Lowest level of a polyomino of 19 squares with attractive walls

A B · · ·
C D E F G
H I J K ·
L M N O ·
P Q R S ·

In the union of these 19 unit squares, a particle has the energy ∫|∇ψ|² + ∮αψ², so that ∂ψ/∂n + αψ = 0 on the boundary. Here α = −1 on every wall. Bound the lowest eigenvalue λ, in the continuum. Also bound s = ∫ψ² over the walls with α = −1, for the normalized ground state.

Bounds are rounded outwards (lower ones down, upper ones up). Gaps and the bounds on s come from the printed numbers.

A constant ψ gives λ ≤ (−1×20)/19 = −20/19. Along a straight run of squares, the energy per unit probability is at least the lowest level of an interval with the same length and end coefficients.

direction | runs | length | α at the ends | level ≥
along x | AB | 2 | −1, −1 | −1.440
along x | CDEFG | 5 | −1, −1 | −1.026
along x | HIJK, LMNO, PQRS | 4 | −1, −1 | −1.067
along y | ACHLP, BDIMQ | 5 | −1, −1 | −1.026
along y | EJNR, FKOS | 4 | −1, −1 | −1.067
along y | G | 1 | −1, −1 | −2.383

No square's two runs are cheaper than G's, so slicing gives λ ≥ −3.409.

From above, try a piecewise bilinear ψ with these corner values:

 0  0  0  ·  ·  ·
 0  0  0  2  7 19
 0  0  0  1  4 19
 0  0  0  0  1  ·
 0  0  0  0  0  ·
 0  0  0  0  0  ·

Summed over A to S, ∫|∇ψ|² = (0 + 0 + 0 + 0 + 16 + 124 + 1116 + 0 + 0 + 4 + 52 + 0 + 0 + 0 + 4 + 0 + 0 + 0 + 0)/6 = 658/3 and ∫ψ² = (0 + 0 + 0 + 0 + 28 + 502 + 5958 + 0 + 0 + 4 + 106 + 0 + 0 + 0 + 4 + 0 + 0 + 0 + 0)/36 = 3301/18. The integral of ψ² is 724 where α = −1. So λ ≤ −9084/3301 ≤ −2.751.

Hersch's method gives each shared edge its own number p, and adds p∫ψ² over that edge to the energy on one side and −p∫ψ² on the other, which changes nothing in total. Each square then separates into intervals with these Robin coefficients at their ends (α at walls), and λ is at least the lowest square's level. The table gives each interval's two coefficients and its ground state, with rounded constants and coordinates measured within the square, and adds up the exact levels, each rounded down.

square | x ends: ground state | y ends: ground state | level ≥
A | (−1, −0.7): cosh(1.42(1−x) − 0.54) | (0.6, −1): cosh(1.07y + 0.64) | −2.012 − 1.142 = −3.154
B | (0.7, −1): cosh(1.05x + 0.80) | (−0.8, −1): cosh(1.46y − 0.62) | −1.103 − 2.125 = −3.228
C | (−1, −1.2): cosh(1.64x − 0.71) | (0.4, −0.6): cosh(0.686y + 0.67) | −2.691 − 0.471 = −3.162
D | (1.2, −2.1): cosh(2.12x + 0.64) | (1.1, 0.8): cos(1.27y − 0.71) | −4.482 + 1.621 = −2.861
E | (2.1, −1.5): sinh(1.47x + 0.87) | (1, −1): exp(y) | −2.169 − 1.000 = −3.169
F | (1.5, −1.5): exp(1.5x) | (1.5, −1): sinh(0.929y + 0.72) | −2.250 − 0.864 = −3.114
G | (1.5, −1): sinh(0.929x + 0.72) | (−1, −1): cosh(1.54y − 0.77) | −0.864 − 2.383 = −3.247
H | (−1, −1.5): cosh(1.81x − 0.62) | (0.8, −0.4): sin(0.266y + 0.32) | −3.272 + 0.070 = −3.202
I | (1.5, −1.4): sinh(1.39x + 1.7) | (1, −1.1): cosh(1.11y + 1.5) | −1.943 − 1.239 = −3.182
J | (1.4, −1.5): cosh(1.51x + 1.7) | (1.4, −1): sinh(0.942y + 0.82) | −2.267 − 0.889 = −3.156
K | (1.5, −1): sinh(0.929x + 0.72) | (1.4, −1.5): cosh(1.51y + 1.7) | −0.864 − 2.267 = −3.131
L | (−1, −0.9): cosh(1.50(1−x) − 0.69) | (0.1, −0.8): cosh(0.999y + 0.10) | −2.248 − 0.999 = −3.247
M | (0.9, −1.4): cosh(1.44x + 0.74) | (0.7, −1): cosh(1.05y + 0.80) | −2.065 − 1.103 = −3.168
N | (1.4, −1.1): sinh(1.07x + 1.0) | (0.8, −1.4): cosh(1.45y + 0.62) | −1.135 − 2.090 = −3.225
O | (1.1, −1): sinh(0.985x + 1.4) | (0.8, −1.4): cosh(1.45y + 0.62) | −0.970 − 2.090 = −3.060
P | (−1, −0.4): cosh(1.31(1−x) − 0.31) | (−1, −0.1): cosh(1.23(1−y) − 0.082) | −1.726 − 1.503 = −3.229
Q | (0.4, −1): cosh(1.11x + 0.38) | (−1, −0.7): cosh(1.42(1−y) − 0.54) | −1.228 − 2.012 = −3.240
R | (1, −1): exp(x) | (−1, −0.8): cosh(1.46(1−y) − 0.62) | −1.000 − 2.125 = −3.125
S | (1, −1): exp(x) | (−1, −0.8): cosh(1.46(1−y) − 0.62) | −1.000 − 2.125 = −3.125

Hence λ ≥ −3.247, set by G and L. Subdividing tightens this. Each row below uses the optimal p on its grid for the lower bound, and Rayleigh–Ritz with piecewise biquadratic functions for the upper one. Graded parts grow as 1:3:5:… from both ends.

parts per side | numbers p | functions | lower | upper | gap/(−upper) | time
1 | 28 | 97 | −3.236 | −3.183 | 1.7% | 9 ms
2 equal | 132 | 345 | −3.213 | −3.191 | 0.69% | 20 ms
4 graded | 568 | 1297 | −3.2008 | −3.1953 | 0.17% | 60 ms
8 graded | 2352 | 5025 | −3.1974 | −3.1959 | 0.047% | 0.2 s
16 graded | 9568 | 19777 | −3.19643 | −3.19605 | 0.012% | 1.1 s

If α = −1 is changed to β, the old ground state shows that the new level is at most −3.19605 + (β + 1)s.

β | lower | upper | hence
−1.5 | −6.0678 | −6.0672 | s ≤ 5.75
−1.1 | −3.7127 | −3.7119 | s ≤ 5.17
−0.9 | −2.7094 | −2.7086 | s ≥ 4.86
−0.5 | −1.0527 | −1.0521 | s ≥ 4.28

The best biquadratic trial state has s = 5.02, with 45.1% along the right of G, 29.5% along the top of EFG, 24.8% along the bottom of G, 0.6% along the right of KOS and <0.1% along the other four.